Weighted Anderson clusters for the spin-1 Heisenberg bond-alternating chain with biquadratic exchange

Each cell n ∈ ℤ has spins aₙ and bₙ of length 1 (ħ = 1), and

H = Σₙ [−aₙ·bₙ + 0.5 bₙ·aₙ₊₁ − 2 (aₙ·bₙ)² + (bₙ·aₙ₊₁)²].

Bound the ground-state energy per cell, e, by sharing each coupling among its copies in a finite cluster, equally and then optimally.

Gaps come from the printed, rounded bounds.

If the translates of K add up to H, then e is at least K's lowest level. All bounds are verified and rounded outwards. On the consecutive sites a₁, b₁, a₂, equal shares give

K = −a₁·b₁ + (1/2) b₁·a₂ − 2 (a₁·b₁)² + (b₁·a₂)².

For total spin 1, with a₁ + b₁ of length 0, 1 or 2, the matrix is [[−14/3, 0, √5/3], [0, 3/4, −√15/4], [√5/3, −√15/4, −13/12]]. The sectors of K begin at −0.5 for total spin 0 (1 multiplet), −4.8223 for 1 (3), −(2 + √7)/2 ≈ −2.323 for 2 (2) and −1.5 for 3 (1). The lowest is a root of 4λ³ + 20λ² − 3λ − 31. So e ≥ −4.823.

On the consecutive sites a₁, b₁, a₂, b₂, a₃ (written a₁…a₃), equal shares give

K = −(1/2) (a₁·b₁ + a₂·b₂) + (1/4) (b₁·a₂ + b₂·a₃) − (a₁·b₁)² − (a₂·b₂)² + (1/2) [(b₁·a₂)² + (b₂·a₃)²].

The lowest sectors of K begin at −2.753 for total spin 0 (6 multiplets), −4.7882 for 1 (15), −3.619 for 2 (15) and −3.374 for 3 (10). So e ≥ −4.789.

The lowest multiplet has ⟨a₁·b₁⟩ = −1.96 and ⟨a₂·b₂⟩ = −1.83; ⟨b₁·a₂⟩ = −0.04 and ⟨b₂·a₃⟩ = −0.14; ⟨(a₁·b₁)²⟩ = 3.96 and ⟨(a₂·b₂)²⟩ = 3.83; ⟨(b₁·a₂)²⟩ = 1.19 and ⟨(b₂·a₃)²⟩ = 1.11. To first order, moving part of a positive coupling to a copy with a higher mean, or of a negative coupling to a copy with a lower mean, raises the level, though the joint optimum need not follow this for every copy. Optimizing and rounding gives

K = −0.1 a₁·b₁ − 0.9 a₂·b₂ + 0.3 b₁·a₂ + 0.2 b₂·a₃ − 0.2 (a₁·b₁)² − 1.8 (a₂·b₂)² + 0.5 (b₁·a₂)² + 0.5 (b₂·a₃)².

The lowest sectors of K begin at −4.229 for total spin 0, −4.76042 for 1, −4.437 for 2 and −4.467 for 3. So e ≥ −4.7605. This cluster's −4.7595 in the table below uses the shares before rounding.

Matrix-product states of bond dimension χ give e ≤ −3.851 (χ = 2), −4.720 (χ = 4), −4.75134 (χ = 8), −4.75181 (χ = 16) and −4.75182 (χ = 32 to 48). For 8 of the 14 clusters tried, picked by their results, the table has the lower bound with equal shares, that level's total spin, and the bound with optimized shares. A gap is the distance to −4.75182 as a fraction of that bound's depth below the infinite-temperature energy of −4/3.

cluster | spins | states | equal shares | total spin | gap | optimized | gap | time
a₁b₁a₂ | 3 | 27 | −4.823 | 1 | 2.1% | −4.823 | 2.1% | 0.02 s
a₁…b₂ | 4 | 81 | −4.823 | 0 | 2.1% | −4.823 | 2.1% | 0.02 s
a₁…a₃ | 5 | 243 | −4.789 | 1 | 1.1% | −4.7595 | 0.22% | 0.1 s
b₁…a₄ | 6 | 729 | −4.764 | 1 | 0.36% | −4.7556 | 0.11% | 0.2 s
a₁…a₄ | 7 | 2187 | −4.777 | 1 | 0.74% | −4.75272 | 0.026% | 0.3 s
a₁…b₄ | 8 | 6561 | −4.778 | 0 | 0.77% | −4.75272 | 0.026% | 4 s
b₁…a₅ | 8 | 6561 | −4.7617 | 0 | 0.29% | −4.75269 | 0.025% | 4 s
a₁…a₅ | 9 | 19683 | −4.771 | 1 | 0.56% | −4.75201 | 0.0056% | 13 s

So −4.75201 ≤ e ≤ −4.75182. The lower bound comes from the row a₁…a₅, by a separate certificate that is not printed. Optimized, a₁…a₃ already beats the −4.7617 of eight spins with equal shares. On a₁…a₄ optimizing gains 0.02428. With the rest kept equal, reweighting aₙ·bₙ alone recovers 67% of the unrounded gain; bₙ·aₙ₊₁ alone, 11%; (aₙ·bₙ)² alone, 68%; (bₙ·aₙ₊₁)² alone, 20% (separate gains need not add up).

On a₁…a₅, the rounded shares below, listed from left to right, prove e ≥ −4.75272. This cluster's −4.75201 in the table above uses the shares before rounding. At the optimum, some state of the lowest level gives all copies of a term one mean. The means are uncertified.

term | copies' means at equal shares | new shares | common mean at the optimum | trial state
aₙ·bₙ | −1.96, −1.92, −1.92, −1.83 | 0, −0.27, −0.43, −0.3 | −1.922 | −1.922
bₙ·aₙ₊₁ | −0.04, −0.04, −0.05, −0.14 | 0.07, 0.18, 0.18, 0.07 | −0.043 | −0.043
(aₙ·bₙ)² | 3.96, 3.92, 3.92, 3.83 | 0, −0.55, −0.87, −0.58 | 3.921 | 3.922
(bₙ·aₙ₊₁)² | 1.19, 1.19, 1.19, 1.11 | 0.14, 0.36, 0.36, 0.14 | 1.190 | 1.191

Periodic rings have the uncertified energies per cell −4.7450 for 3 cells (above [−4.75201, −4.75182]), −4.7527 for 4 (below) and −4.7517 for 5 (above).

With coupling J on (bₙ·aₙ₊₁)², the cluster a₁…a₃ has these rounded best shares. The upper bounds use χ ≤ 16.

J | equal-share bound | shares of aₙ·bₙ | bₙ·aₙ₊₁ | (aₙ·bₙ)² | (bₙ·aₙ₊₁)² | e ≥ | e ≤
0.25 | −5.705 | −0.05, −0.95 | 0.25, 0.25 | −0.1, −1.9 | 0.15, 0.1 | −5.6935 | −5.6917
0.5 | −5.384 | 0, −1 | 0.3, 0.2 | −0.1, −1.9 | 0.3, 0.2 | −5.3694 | −5.3662
1.5 | −4.227 | −0.2, −0.8 | 0.3, 0.2 | −0.4, −1.6 | 0.8, 0.7 | −4.190 | −4.170
2 | −3.685 | −0.2, −0.8 | 0.3, 0.2 | −0.4, −1.6 | 1.1, 0.9 | −3.638 | −3.611